Moment hierarchy for a compass-type model on a four-coordinated tetragonal net, K = (−1, −0.2)

Spins 1/2 with Pauli matrices σ = (X, Y, Z) sit on an infinite four-coordinated tetragonal net. Its 3D cell has eight sites (A1 to A8), and A2(0,0,1) is A2 shifted by (0,0,1) cells. Each cell's 16 bonds form two symmetry classes:
class 1, K₁ = −1: x-bonds A1–A2, A1–A2(0,0,1), A5–A6, A5–A6(0,0,1); y-bonds A3–A4, A3–A4(0,0,−1), A7–A8, A7–A8(0,0,1) (making chains)
class 2, K₂ = −0.2: z-bonds A1–A4(−1,0,1), A1–A7, A2–A3, A2–A8(0,−1,1), A3–A6(0,−1,−1), A4–A5, A5–A7(1,0,1), A6–A8 (making chains)
H = Σ K σᵞᵢσᵞⱼ counts each bond once. Here γ is the bond's own axis. Bound the ground-state energy per site, e.

Bounds and proved ranges are rounded outwards (lower ends down, upper ends up), and a tiny safety margin can shift even round values. Gaps and percentages come from the printed numbers.

Let k₁, k₂ be the means of ⟨σᵞσᵞ⟩ over each class. Then e = −k₁ − 0.2 k₂. A symmetry that permutes the bonds' axes permutes X, Y and Z with them, by a rotation that includes time reversal if the permutation is odd. Squares give a first bound. Products are symmetrized, so that anticommuting strings cancel, and a string outside H is bounded by ±1.
Call A1 site 0 and A2, A2(0,0,1), A7, A4(−1,0,1) sites 1 to 4, with T₁ = X₀X₁+X₀X₂ and T₂ = Z₀Z₃+Z₀Z₄. For V = −2 + T₁ + 0.2 T₂,
  0 ≤ V² = 4 − 4T₁ − 0.8 T₂ + T₁² + 0.4 T₁T₂ + 0.04 T₂².
On average T₁ = 2k₁, T₂ = 2k₂, T₁² ≤ 4, T₁T₂ = 0 and T₂² ≤ 4, so −8k₁ − 1.6 k₂ ≥ −8.16.
Multiplying by 0.125 gives e ≥ −1.0200.

Any state bounds e from above. These repeat a unit along the given cell vectors, perhaps with commuting or disjoint gates on top, so that interval arithmetic can evaluate them on the infinite lattice.
optimized unit | repeated by | e ≤
eight unentangled spins | (1,0,0) (0,1,0) (0,0,1) | −1 + 10⁻⁶
eight spins with 16 commuting gates exp(−iθSᶻSᶻ), one a bond, in local axes | (1,0,0) (0,1,0) (0,0,1) | −1.0049
two 12-site clusters | (1,0,0) (0,1,0) (0,0,3) | −1.0012
two 12-site clusters joined by six 4-site gates | (1,0,0) (0,1,1) (0,0,3) | −1.0016

The matrix ⟨P†Q⟩ over any list of operators is positive semidefinite in every state. A ground state averaged over symmetries keeps its energy, so entries can be equated under translations and 16 point operations, and many vanish or coincide by spin symmetries and time reversal. Optimizing over the remaining entries, or moments, is a semidefinite program, whose dual certificate is verified in interval arithmetic. The list is centred on A1, with 1 included, and reach is the sum of an operator's sites' distances from the centre, in bonds. For example, with A1, A2, A7, A2(0,0,1) as sites 0 to 3, the matrix's real part includes
P \ Q | X₀ | X₁ | X₃ | iY₀Z₂
X₀ | 1 | k₁ | k₁ | −k₂
X₁ | k₁ | 1 | ⟨X₁X₃⟩ | 0
X₃ | k₁ | ⟨X₁X₃⟩ | 1 | 0
iY₀Z₂ | −k₂ | 0 | 0 | 1

rung | operators added (how many) | moments | e ≥ | relative gap to −1.0049 | uncertified k₁, k₂ | seconds
1 | X, Y, Z to reach 1 (15); H's own bond strings to reach 1 (4) | 4 | −1.0199 | 1.5% | 0.98, 0.20 | <0.1
2 | X, Y, Z to reach 5 (579); H's own bond strings to reach 7 (136) | 582 | −1.0199 | 1.5% | 0.98, 0.20 | 0.6
3 | other Pauli strings on bonds to reach 9 (2208) | 686 | −1.0065 | 0.16% | 0.99, 0.06 | 0.7
4 | products of spins two steps apart to reach 2 (162) | 1018 | −1.0056 | 0.070% | 0.99, 0.06 | 2
5 | three-spin products to reach 3 (486) | 1150 | −1.0051 | 0.020% | 0.99, 0.05 | 2
6 | products of spins two steps apart to reach 6 (2151); three-spin products to reach 8 (2916) | 4207 | −1.0051 | 0.020% | 0.99, 0.05 | 29
Three-spin products live on connected triples.

Starting from rung 5's −1.0051, each group of operators is either dropped or extended by one shell, and the extensions' gains were used to choose rung 6:
operators | e ≥ if dropped | next reach (how many) | moments | e ≥ if extended
X, Y, Z | −1.0051 | not run | – | –
H's own bond strings | −1.0051 | 9 (276) | 1955 | −1.0051
other Pauli strings on bonds | −1.0052 | not run | – | –
products of spins two steps apart | −1.0051 | 4 (648) | 1523 | −1.0051
three-spin products | −1.0056 | 5 (810) | 1427 | −1.0051

Rung 5 raises the −1.0200 worked out above to −1.0051, with a separate certificate that isn't printed. So −1.0051 ≤ e ≤ −1.0049. Diagonalizing 16 sites with periods (1,0,0) (0,1,0) (0,0,2) gives an uncertified −1.0050. Minimizing and maximizing a mean under rung 5 and e ≤ −1.0049 bounds it too.
symmetry-averaged mean | rung 6, uncertified | best trial state | proved range
k₁ | 0.995 | 0.995 | 0.992 to 0.997
k₂ | 0.051 | 0.050 | 0.041 to 0.061

At other values of K₂, rung 5 and a state with commuting gates, its repeating unit and angles chosen afresh for each row, give these bounds, beside the rung's uncertified means:
K₂ | e ≥ | e ≤ | relative gap | k₁ | k₂
−0.8 | −1.0995 | −1.0784 | 2.0% | 0.85 | 0.32
−0.6 | −1.0504 | −1.0444 | 0.57% | 0.94 | 0.19
−0.4 | −1.0210 | −1.0199 | 0.11% | 0.98 | 0.11
0 | −1.0001 | −0.9999 | 0.020% | 1.00 | 0.00
0.2 | −1.0051 | −1.0049 | 0.020% | 0.99 | −0.05
0.6 | −1.0504 | −1.0444 | 0.57% | 0.94 | −0.19